The one-dimensional soft-Coulomb model of [Be–H]³⁺

Two electrons on a continuous line repel by w(r) = 1/√(r² + 1), in atomic units. Fixed nuclei of charges 4 and 1 at x = −2 and 2 attract each with v(x) = −4/√((x + 2)² + 1) − 1/√((x − 2)² + 1). E is the lowest singlet, and E′ the lowest triplet. Nuclear repulsion is not included.

Bounds, including those on v, orbital energies and Onsager's cost, are rounded outwards (lower ones down, upper ones up). Gaps and the percentage recovered come from the printed numbers.

Cutting the line at ±9 with Neumann conditions can only lower E, and v ≥ −0.657 outside. With one or two electrons out there, their repulsion dropped and the rest bounded as below, the energy is at least −3.459 − 0.657 = −4.116 or −2 × 0.657 = −1.314. So a lower bound for |x| < 9 holds on the whole line, up to −4.116.

At the nuclei, v(−2) = −4 − 1/√17 = −4.243 and v(2) = −4/√17 − 1 = −1.970. Inside the cuts, orbitals 1 to 6 have energies of at least −3.459, −2.286, −1.770, −1.434, −1.081, −0.841. Dropping w gives E ≥ −2 × 3.459 = −6.918.

Onsager: w is positive definite, so the two electrons with countercharges 1.7 and 0.1 at −2 and 2 have energy ≥ 0, self-terms included. In place of their repulsion, v becomes −2.3/√((x + 2)² + 1) − 0.9/√((x − 2)² + 1), at a cost of ½(2 + 1.7² + 0.1²)w(0) + 0.17w(4) ≤ 2.492. The new levels inside the cuts give E ≥ −2 × 1.966 − 2.492 = −6.424, recovering 62% of w's effect (about 0.801).

A preliminary trial state gives E ≤ −6.11. Bazley's inequality w ≥ P[P(w + c)⁻¹P]⁻¹P − c holds for any projection P and shift c > 0. If P keeps the orbital products with energy under the cutoff −6.11 + c, all others stay at or above −6.11, and a finite matrix gives the bound. For the orbitals (1,1) alone, ⟨w⟩ ≈ 0.814 would become 1/0.9230 − 0.3 ≈ 0.783 at c = 0.3. The cutoff −5.81 keeps one singlet and gives −6.134. The best trial state's main configurations in the first eight orbitals have these uncertified weights.
orbitals | energy | in that matrix's lowest state | in the best trial state
(1,1) | −2 × 3.459 = −6.918 | 1.0000 | 0.9932
(1,3) | −3.459 − 1.770 = −5.229 | left out | 0.0025
(2,2) | −2 × 2.286 = −4.572 | left out | 0.0018
(1,4) | −3.459 − 1.434 = −4.893 | left out | 0.0015
(1,2) | −3.459 − 2.286 = −5.745 | left out | 0.0002
(1,6) | −3.459 − 0.841 = −4.300 | left out | 0.0002
all others | – | under 0.0005 | 0.0006

Rayleigh–Ritz with walls at ±9 gives upper bounds, and gaps are relative to w's effect, 0.801.
c | cutoff | Neumann states | lower | upper | gap | time
0.3 | −5.81 | 1 | −6.134 | −6.103 | 3.9% | 70 ms
1.5 | −4.61 | 4 | −6.1186 | −6.1102 | 1.0% | 80 ms
3 | −3.11 | 18 | −6.1171 | −6.1159 | 0.15% | 80 ms
5 | −1.11 | 59 | −6.11684 | −6.11658 | 0.032% | 90 ms
10 | 3.89 | 201 | −6.116778 | −6.116760 | 0.0022% | 0.13 s
Neumann cuts at ±3 give −6.465 inside but only −6.671 outside, and walls there give −5.675. Neumann cuts at ±5 give −6.118 inside and −4.866 outside, and walls there give −6.115. Altogether −6.116778 ≤ E ≤ −6.116760.

The same method encloses the other state.
state | bound without w (inside the cuts) | main orbitals and weight | lower | upper | minus E
lowest triplet | −5.745 | (1,2), 97% | −5.209784 | −5.209769 | [0.906976, 0.907009]

Moving the two nuclei gives:
distance | nuclear repulsion | that plus E | E′ − E
3 | 4w(3) = 1.2649 | [−5.02119, −5.02118] | [0.85201, 0.85204]
3.5 | 4w(3.5) = 1.0989 | [−5.09052, −5.09051] | [0.88017, 0.88019]
4 | 4w(4) = 0.9701425 | [−5.146636, −5.146617] | [0.906976, 0.907009]
4.5 | 4w(4.5) = 0.8677 | [−5.19279, −5.19278] | [0.92639, 0.92643]
5.5 | 4w(5.5) = 0.7155 | [−5.26353, −5.26352] | [0.94586, 0.94588]
The total falls at each step outwards.